Order of two Bloch levels at L in a face-centred cubic lattice with space group Fd3̄m

A particle in the infinite continuum has H = −∇² + V, with

V = 1.5 C₁
C₁ = sin(x + y) sin z + cos(x − y) cos z

Lengths are in units of a/2π and energies of (2πħ/a)²/2m, for a cube of side a. Reciprocal vectors G = (h, j, l) have integer entries that are all even or all odd, and |G|² = h² + j² + l².

At Bloch vector k = (1/2, 1/2, 1/2), sector A is even under (x, y, z) → (−y, −x, −z) and (x, z, y). Sector B is even under (z, y, x), and odd under (−y, −x, −z). Bound their lowest levels, E_A and E_B, and Δ = E_B − E_A. “+ cyclic” adds the two images, under x → y → z → x, of all the terms before it in its sum.

Bounds are rounded outwards (lower ones down, upper ones up). Percentages, and bounds on Δ for this V, come from the printed numbers.

Term by term V ≥ −(1.5×2) = −3, and subdividing the cell proves V ≥ v = −2.13.

Sector A has symmetrized waves of kinetic energy 0.75, 2.75, 4.75, …, of which seven are needed.

function | kinetic energy t | mean square
f₁ = cos(x/2 + y/2 + z/2) | 0.75 | 1/2
f₂ = cos(3x/2 − y/2 − z/2) + cyclic | 2.75 | 3/2
f₃ = cos(3x/2 + 3y/2 − z/2) + cyclic | 4.75 | 3/2
f₄ = cos(5x/2 + y/2 + z/2) + cyclic | 6.75 | 3/2
f₅ = cos(3x/2 + 3y/2 + 3z/2) | 6.75 | 1/2
f₆ = cos(5x/2 − 3y/2 + z/2) + cos(5x/2 + y/2 − 3z/2) + cyclic | 8.75 | 3
f₇ = cos(5x/2 − 3y/2 − 3z/2) + cyclic | 10.75 | 3/2

C₁f₁ = −(1/4) f₁ + (1/4) f₂ + (1/4) f₃ − (1/4) f₅
Vf₁ = −0.375 f₁ + 0.375 f₂ + 0.375 f₃ − 0.375 f₅
C₁f₂ = (3/4) f₁ + (1/2) f₂ − (1/4) f₃ − (1/4) f₄ + (1/4) f₆ + (1/4) f₇
Vf₂ = 1.125 f₁ + 0.75 f₂ − 0.375 f₃ − 0.375 f₄ + 0.375 f₆ + 0.375 f₇

So f₁ has energy θ = 0.75 − 0.375 = 0.375, and squared couplings (after normalization) w₂ = 0.375²×3 = 0.421875, w₃ = 0.375²×3 = 0.421875 and w₅ = 0.375² = 0.140625. Orthogonal to f₁ and f₂, H ≥ t + v ≥ 4.75 − 2.13 = 2.62. So E = 0.016 is a lower bound if the Schur complement of H − E on f₁ and f₂ is nonnegative. Each other function lowers that by at most the product of its couplings over t + v − E, which leaves 1/2 × [[a, b], [b, c]], with
a = 0.359 − 0.421875/2.604 − 0.140625/4.604 ≥ 0.1664
c = 10.452 − 0.421875/2.604 − 0.421875/4.604 − 0.84375/6.604 − 0.421875/8.604 ≥ 10.0215
|b| = |1.125 + 0.421875/2.604| ≤ 1.2871
As a > 0 and ac ≥ b², E_A ≥ 0.016. From above, f₁ + u f₂ has energy (0.375 + 2.25 u + 10.5 u²)/(1 + 3 u²), and u = −0.12 gives E_A ≤ 0.246.

Sector B starts at t = 0.75, 2.75, 4.75, …, of which seven are needed.

function | t | mean square
g₁ = sin(x/2 + y/2 + z/2) | 0.75 | 1/2
g₂ = sin(3x/2 − y/2 − z/2) + cyclic | 2.75 | 3/2
g₃ = sin(3x/2 + 3y/2 − z/2) + cyclic | 4.75 | 3/2
g₄ = sin(5x/2 + y/2 + z/2) + cyclic | 6.75 | 3/2
g₅ = sin(3x/2 + 3y/2 + 3z/2) | 6.75 | 1/2
g₆ = sin(5x/2 − 3y/2 + z/2) + sin(5x/2 + y/2 − 3z/2) + cyclic | 8.75 | 3
g₇ = sin(5x/2 − 3y/2 − 3z/2) + cyclic | 10.75 | 3/2

C₁g₁ = (1/4) g₁ + (1/4) g₂ + (1/4) g₃ − (1/4) g₅
Vg₁ = 0.375 g₁ + 0.375 g₂ + 0.375 g₃ − 0.375 g₅
C₁g₂ = (3/4) g₁ − (1/2) g₂ + (1/4) g₃ − (1/4) g₄ + (1/4) g₆ + (1/4) g₇
Vg₂ = 1.125 g₁ − 0.75 g₂ + 0.375 g₃ − 0.375 g₄ + 0.375 g₆ + 0.375 g₇

Here θ = 0.75 + 0.375 = 1.125, and w₂ = 0.375²×3 = 0.421875, w₃ = 0.375²×3 = 0.421875 and w₅ = 0.375² = 0.140625. Keeping g₁ and g₂, with E = 0.64 below 4.75 − 2.13:
a = 0.485 − 0.421875/1.98 − 0.140625/3.98 ≥ 0.236
c = 4.08 − 0.421875/1.98 − 0.421875/3.98 − 0.84375/5.98 − 0.421875/7.98 ≥ 3.566
|b| = |1.125 − 0.421875/1.98| ≤ 0.912
As a > 0 and ac ≥ b², E_B ≥ 0.64. From above, g₁ + u g₂ has energy (1.125 + 2.25 u + 6 u²)/(1 + 3 u²), and u = −0.31 gives E_B ≤ 0.78.

So far 0.394 ≤ Δ ≤ 0.764, which already puts A lower. Now let P project on a sector's n functions of least kinetic energy, listed above or not. Ritz's upper bound ignores the rest. Schur's lower bound keeps the couplings to them, but lowers V to −2.13 among them. Aronszajn's lowers W = V + 2.13 ≥ 0 to WP(PWP)⁻¹PW, and also bounds the second level, which Temple's inequality needs.

sector | n | Ritz (upper) | Schur | Aronszajn | Temple | (upper − best lower)/splitting | time
A | 1 | 0.38 | −0.28 | −0.15 | −0.95 | 89% | 4 ms
A | 3 | 0.136 | 0.099 | 0.101 | 0.080 | 5.9% | 4 ms
A | 7 | 0.1111 | 0.1098 | 0.1099 | 0.1071 | 0.20% | 4 ms
A | 16 | 0.1100670 | 0.1100653 | 0.1100653 | 0.1100553 | 0.00029% | 5 ms
B | 1 | 1.13 | 0.10 | 0.24 | −3.29 | 150% | 4 ms
B | 3 | 0.738 | 0.689 | 0.691 | 0.563 | 7.9% | 3 ms
B | 7 | 0.70333 | 0.70252 | 0.70255 | 0.69717 | 0.13% | 4 ms
B | 16 | 0.7026562 | 0.7026526 | 0.7026527 | 0.7026006 | 0.00059% | 4 ms

Hence 0.5925857 ≤ Δ ≤ 0.5925909, and A is lower. Among all the levels at this k (uncertified), E_A is band 1 and E_B is band 2.

First-order perturbation theory gives Δ = 0.75. Second order gives 0.375 − 0.421875/2 − 0.421875/4 − 0.140625/6 ≈ 0.035 for A, which is provably too low, by about 13% of |Δ|. For B it gives 1.125 − 0.421875/2 − 0.421875/4 − 0.140625/6 ≈ 0.785, which is provably too high, by about 14% of |Δ|.

With λV in place of V, second order predicts Δ ≈ 0.75 λ.

λ | predicted | certified Δ
−1 | −0.750 | [−0.593, −0.592]
0.25 | 0.188 | [0.184, 0.185]
0.5 | 0.375 | [0.353, 0.354]
1 | 0.750 | [0.592, 0.593]
2 | 1.50 | [0.711, 0.712]
4 | 3.00 | [0.591, 0.592]